Zero-point isotope shift between ¹⁴N³⁵Cl and ¹⁴N³⁷Cl

The ³Σ⁻ state of ¹⁴N³⁵Cl, not rotating and with electron spin ignored, is modelled in cm⁻¹ on the whole line by

H = −6.0862 d²/dx² + V, V = 27330y² + 100y³ + 2100y⁴ − 600y⁵, y = 1 − e⁻ˣ < 1.

Here x = 1.9(r − 1.626) for a bond length r in Å, and the reduced mass 9.99902 u gives the kinetic coefficient K = 6.0862. V was fitted to CCSD(T)/def2-TZVPP energies from 1.40 to 2.00 Å (rms error 3 cm⁻¹ about its unrounded minimum) and made to keep a single well outside that range; the rounded numbers define H.

For ¹⁴N³⁷Cl (reduced mass 10.1559 u) V is the same and K = 5.99219. With E(K) the lowest eigenvalue, bound Δ = E(6.0862) − E(5.99219), and the rms spread of r in ¹⁴N³⁵Cl. All claims are about this model, not about experiment.

Bounds, including derived ones and any figure marked "at least", are rounded outwards (lower ones down, upper ones up). Percentages of Δ come from the printed bounds, and ⟨V⟩ is the printed upper bound less the kinetic energy.

Sturm's theorem gives V ≥ 27360(y + 1.3×10⁻⁵)² − 0.12, a Morse curve, so at each K used below

E(K) ≥ 1.000013√(27360K) − K/4 − 0.12.

This is 406.430 for ¹⁴N³⁵Cl and 403.290 for ¹⁴N³⁷Cl. The state exp(−px − be⁻ˣ) has kinetic energy Kp/2. For ¹⁴N³⁵Cl, p = 66.6 and b = 67.1 give 202.670460 and ⟨V⟩ ≈ 204.006125, so E ≤ 406.676585, with energy variance 0.4254. For ¹⁴N³⁷Cl, p = 67.2 and b = 67.7 give 201.337584 and ⟨V⟩ ≈ 202.194982, so E ≤ 403.532566, with energy variance 0.5317. From V ≥ 27400y² − 1, the next levels are at least 1210.4 and 1201.1. Temple's inequality subtracts 0.4254/803.72 and 0.5317/797.57, leaving the lower bounds 406.676055 and 403.531898.

Subtracting gives 2.89 ≤ Δ ≤ 3.39 with the Morse bound. But H is linear in K, so E(K) is concave, and the slope Δ/0.09401 lies between those of chords reaching a distance h further out on either side, to fictitious masses. Errors in E are then multiplied by 0.09401/h, while curvature costs more as h grows. With h = 0.9, the Morse formula gives E(6.9862) ≥ 435.337 and E(5.09219) ≥ 371.87, so

(435.337 − 406.676585)/0.9 ≤ Δ/0.09401 ≤ (403.532566 − 371.87)/0.9, or 2.99 ≤ Δ ≤ 3.31.

The table repeats this with three grades of bound on E, each also calculated at the fictitious masses. The last multiplies the trial state by a sextic in y (7 ms per mass), which gives [406.6764390, 406.6764391] and [403.5323515, 403.5323516] for the two real ones.

Δ from | Morse | Temple | Temple, 7 functions
subtraction | [2.89, 3.39] | [3.1434, 3.1447] | [3.1440874, 3.1440876]
h = 3 | [2.80, 3.71] | [2.81, 3.71] | [2.81, 3.71]
h = 0.9 | [2.99, 3.31] | [3.02, 3.29] | [3.02, 3.29]
h = 0.2 | [2.98, 3.30] | [3.106, 3.184] | [3.106, 3.184]
h = 0.06 | [2.73, 3.55] | [3.123, 3.166] | [3.124, 3.165]
h = 0.01 | [0.8, 5.5] | [3.123, 3.164] | [3.130, 3.158]

With the Morse bound, chords at h = 0.9 narrow the width from 16% of Δ to 10%. With Temple's, subtraction (0.041% of Δ) beats the best chords (1.3%, at h = 0.01). With 7 functions, subtraction (6.4×10⁻⁶% of Δ) beats the best chords (0.89%, at h = 0.01). The table's best ends give 3.1440874 ≤ Δ ≤ 3.1440876 cm⁻¹. The harmonic rule √27330·(√6.0862 − √5.99219) = 3.16211 is too high by at least 0.018; less the Morse term 0.09401/4 it is 3.13861, too low by at least 0.0054.

The slope dE/dK is ⟨−d²/dx²⟩. Chords to K = 6.0862 ± 0.006, with 11 functions, put it between 33.3055 and 33.3221, so Heisenberg's inequality gives Var x ≥ 1/(4·33.3221). In the other direction, the sum rule Σₙ(Eₙ − E₀)|x₀ₙ|² = 6.0862 gives Var x ≤ 6.0862/(E₁ − E₀). From V ≥ 27500y² − 5, E₂ ≥ 2002, and Lehmann's method with 10 functions proves E₁ − E₀ ≥ 804.951. Dividing by the scale 1.9 Å⁻¹, the rms spread of r in ¹⁴N³⁵Cl lies in [4.558, 4.577] pm. A grid solution has 4.568 pm, with 0.75% of the sum rule beyond n = 1 (both uncertified). The harmonic value 4.5463 pm is too low by at least 0.011 pm.

Gaps and ratios use the printed bounds unless stated. Intermediate decimals and uncertified values are each rounded from full precision.